The 2pσ level of OLi¹⁰⁺ at R = 1.2 bohr

An electron in ℝ³ has H = −½Δ − 8/r_A − 3/r_B in atomic units, with A and B fixed 1.2 apart. In ξ = (r_A+r_B)/1.2 and η = (r_B−r_A)/1.2, 2pσ has axial angular momentum m = 0, no node in ξ and one node in η. We enclose the 2pσ eigenvalue E.

Bounds are rounded outwards (lower ones down, upper ones up). Gaps and percentages come from the printed numbers, unless stated otherwise.

At R = 0 the level is the 2p state of charge 11, at −121/8. 1sσ and 2pσ never cross, so at large R they end at −32 (n = 1 on A) and −8 (n = 2 on A), 2pσ with parabolic numbers n₁ = 0, n₂ = 1. The multipole series −8 − 3/R − 9/(8R²) − 9/(32R³) estimates −11.44, without proof.

With E = −(25/18)p², 2r_Ar_B(H−E) splits into
X = −∂(ξ²−1)∂ + p²(ξ²−1) − 13.2ξ on ξ > 1 and Y = −∂(1−η²)∂ + p²(1−η²) − 6η on |η| < 1.
Let α be X's lowest eigenvalue, and β Y's second. Both grow with p, and they cancel at the p of 2pσ. So any p and λ with α ≥ λ ≥ −β prove E ≥ −(25/18)p², and the reverse inequalities prove the reverse.

For a lower bound take p = 2.98 and λ = −8.6, and put ν = 13.2/2p = 330/149 and x = 5.96(ξ−1). Expand in Laguerre functions, f = e^(−x/2) Σ cₖLₖ(x). X is the diagonal 11.92(k+1/2) − ν(ν−1) − 13.2, plus D†D with D = x d/dx + x/2 − 181/149. D†D is a sum of squares that link neighbouring k. Dropping the squares that reach k ≥ 2 can only lower X + 8.6. It leaves a diagonal tail ≥ 22.5 and this form, exact in the proof and rounded here:
−1.330c₀² + 10.59c₁² + (1.215c₀ + c₁)².
Gaussian elimination, here and below on the exact form, gives the pivots 0.145 (c₀), 1.43 (c₁). Each negative one counts an eigenvalue under λ, and with no negative pivot, α ≥ −8.6.

On series Σ (2l+1)uₗPₗ(η) of Legendre polynomials, Y − 8.6 has the form Σ [(2l+1)(l²+l−14.6)uₗ² + 6(l+1)(uₗ−uₗ₊₁)² + 8.8804(l+1)(l+2)(uₗ−uₗ₊₂)²/(2l+3)]. Dropping the squares that reach l ≥ 7 leaves a tail ≥ 41.4 and this symmetric 7×7 band matrix:
l | diagonal | to l+1 | to l+2 | pivot
0 | −2.680 | −6 | −5.920 | −2.68
1 | −9.144 | −12 | −10.66 | 4.29
2 | 8.144 | −18 | −15.22 | 20.9
3 | 54.19 | −24 | −19.73 | 17.1
4 | 142.0 | −30 | −24.22 | 59.9
5 | 255.1 | −36 | – | 150
6 | 416.4 | – | – | 379
With one negative pivot, β ≥ 8.6 and E ≥ −(25/18)(2.98)² ≥ −12.34.

For an upper bound keep every square, but set the coefficients with k ≥ 2 or l ≥ 7 to zero, which can only raise α and β. At p = 2.96, λ = −8.6 and ν = 165/74, X + 8.6 gives
−1.422c₀² + 10.42c₁² + (1.230c₀ + c₁)² + (0.2297c₁)²,
which is about −1.3 at (c₀, c₁) = (7, −1), so α < −8.6. Y − 8.6 gives Σ [(2l+1)(l²+l−14.6)uₗ² + 6(l+1)(uₗ−uₗ₊₁)² + 8.7616(l+1)(l+2)(uₗ−uₗ₊₂)²/(2l+3)]:
l | diagonal | to l+1 | to l+2 | pivot
0 | −2.759 | −6 | −5.841 | −2.76
1 | −9.286 | −12 | −10.51 | 3.76
2 | 7.861 | −18 | −15.02 | 20.1
3 | 53.78 | −24 | −19.47 | 11.6
4 | 141.5 | −30 | −23.90 | 18.7
5 | 283.2 | −36 | – | −185
6 | 490.8 | – | – | 584
With 2 negative pivots, β < 8.6 and E < −12.16.

Keeping N Laguerre and L Legendre terms, and tuning p, gives these bounds on E. The spreads are the distances between the two bounds on α, and on β, at the true p.
N | L | α spread | β spread | lower | upper | gap/(−E) | time
0 | 0 | – | – | −101 | none | – | 6 ms
2 | 3 | 0.0006 | 3 | −21.7 | −11.5 | 83% | 7 ms
2 | 5 | 0.0006 | 0.4 | −12.75 | −12.19 | 4.6% | 6 ms
2 | 7 | 0.0006 | 0.004 | −12.2446 | −12.2383 | 0.051% | 6 ms
3 | 9 | 2×10⁻⁶ | 1×10⁻⁵ | −12.238794 | −12.238775 | 0.00016% | 6 ms
4 | 11 | 3×10⁻⁸ | 1×10⁻⁸ | −12.238776657 | −12.238776608 | 4.0×10⁻⁷% | 6 ms
The first row, with no squares, solves 2p + 6.6/p − 43.56/p² = 17.2. With long cuts but one whole group of squares omitted, the bound is −40.8 without p²(1−η²) (233% too low), −36.7 without 6(1−η) (200% too low) and −13.7 without D†D (12% too low). The estimate −11.44 was 6.5% too high.

Uncertified, the eigenfunctions of X and Y for 2pσ have ⟨ξ⟩ = 1.208, ⟨ξ²⟩ = 1.500, ⟨η⟩ = −0.219 and ⟨η²⟩ = 0.387. So ⟨1/r_A⟩ = (5/3)(1.208 − 0.219)/(1.500 − 0.387) = 1.48, ⟨1/r_B⟩ = (5/3)(1.208 + 0.219)/(1.500 − 0.387) = 2.14. Their unrounded values give ⟨−½Δ⟩ = 6.02 and, by the virial theorem, dE/dR = 5.2.

Changing the number of ξ nodes from 0, cuts that reach a gap of 0.01% before rounding give:
level | ξ, η nodes | p | N | L | E
2pσ | 0, 1 | 3.0 | 2 | 8 | [−12.240, −12.238]
3pσ | 1, 1 | 2.0 | 4 | 7 | [−5.7619, −5.7616]
4pσ | 2, 1 | 1.6 | 5 | 7 | [−3.3628, −3.3627]
5pσ | 3, 1 | 1.3 | 6 | 7 | [−2.2016, −2.2015]
6pσ | 4, 1 | 1.1 | 10 | 6 | [−1.5526, −1.5524]
Written as −121/(2(n−δ)²), their midpoints have the quantum defects δ ≈ −0.223, −0.240, −0.242, −0.242 and −0.243.